Kambe's coupling scheme for a Heisenberg magnet on two triangles that share a side

Site i has spin sᵢ and spin vector Sᵢ (ħ = 1). Find the lowest eigenvalue E₀, and the fields h at which the magnetization jumps when −hΣᵢ Sᵢᶻ is added, for
  (a) H = −S₁·S₂ + 2S₁·S₃ + 2S₁·S₄ + 2S₂·S₃ + 2S₂·S₄, with all spins 1
  (b) H = −S₁·S₂ + 3S₁·S₃ + 3S₁·S₄ + 3S₂·S₃ + 3S₂·S₄, with all spins 1/2
  (c) H = 3S₁·S₂ + 2S₁·S₃ + 2S₁·S₄ + 2S₂·S₃ + 2S₂·S₄, with spin 1/2 on sites 1 and 2; 5/2 on sites 3 and 4
  (d) H = 5S₁·S₂ + S₁·S₃ + S₁·S₄ + S₂·S₃ + S₂·S₄, with all spins 1

(a) Let A = S₁ + S₂, B = S₃ + S₄, S = A + B. Then
  H = −S₁·S₂ + 2A·B = −(3/2)A² − B² + S² + 2.
These squares commute, a group of spin p has the square p(p + 1), and only the triangle rule ties their spins. For each spin of each group, keep the least sum of the terms within it, with the spins of its two parts that reach it:
  For A, spin 0 gives 0; 1 gives −3; 2 gives −9
  For B, spin 0 gives 0; 1 gives −2; 2 gives −6
  For S, spin 0 from (2, 2) gives −9 − 6 = −15; 1 from (2, 2) gives −9 − 6 + 2 = −13; 2 from (2, 2) gives −9 − 6 + 6 = −9; 3 from (2, 2) gives −9 − 6 + 12 = −3; 4 from (2, 2) gives −9 − 6 + 20 = 5

So E₀ = −15 + 2 = −13, at total spin 0. Every square is at its own optimum. The slopes of the lower convex hull of the last line are the fields: the magnetization jumps to 1 at h = 2, to 2 at h = 4, to 3 at h = 6 and to 4 at h = 8.

(b) With the same groups,
  H = −S₁·S₂ + 3A·B = −2A² − (3/2)B² + (3/2)S² + 3/4.
The least partial sums are
  For A, spin 0 gives 0; 1 gives −4
  For B, spin 0 gives 0; 1 gives −3
  For S, spin 0 from (1, 1) gives −4 − 3 = −7; 1 from (1, 1) gives −4 − 3 + 3 = −4; 2 from (1, 1) gives −4 − 3 + 9 = 2

So E₀ = −7 + 3/4 = −25/4, at total spin 0. Every square is at its own optimum. The magnetization jumps to 1 at h = 3 and to 2 at h = 6.

(c) With the same groups,
  H = 3S₁·S₂ + 2A·B = (1/2)A² − B² + S² − 9/4.
The least partial sums are
  For A, spin 0 gives 0; 1 gives 1
  For B, spin 0 gives 0; 1 gives −2; 2 gives −6; 3 gives −12; 4 gives −20; 5 gives −30
  For S, spin 0 from (1, 1) gives 1 − 2 = −1; 1 from (1, 2) gives 1 − 6 + 2 = −3; 2 from (1, 3) gives 1 − 12 + 6 = −5; 3 from (1, 4) gives 1 − 20 + 12 = −7; 4 from (1, 5) gives 1 − 30 + 20 = −9; 5 from (0, 5) gives −30 + 30 = 0; 6 from (1, 5) gives 1 − 30 + 42 = 13

So E₀ = −9 − 9/4 = −45/4, at total spin 4. Minimizing each square separately would give −129/4, 187% too low. The magnetization jumps to 5 at h = 9 and to 6 at h = 13.

(d) With the same groups,
  H = 5S₁·S₂ + A·B = 2A² − (1/2)B² + (1/2)S² − 10.
The least partial sums are
  For A, spin 0 gives 0; 1 gives 4; 2 gives 12
  For B, spin 0 gives 0; 1 gives −1; 2 gives −3
  For S, spin 0 from (0, 0) gives 0; 1 from (0, 1) gives −1 + 1 = 0; 2 from (0, 2) gives −3 + 3 = 0; 3 from (1, 2) gives 4 − 3 + 6 = 7; 4 from (2, 2) gives 12 − 3 + 10 = 19

So E₀ = −10, at total spin 0, 1 or 2. Minimizing each square separately would give −13, 30% too low. The magnetization jumps to 3 at h = 7 and to 4 at h = 12.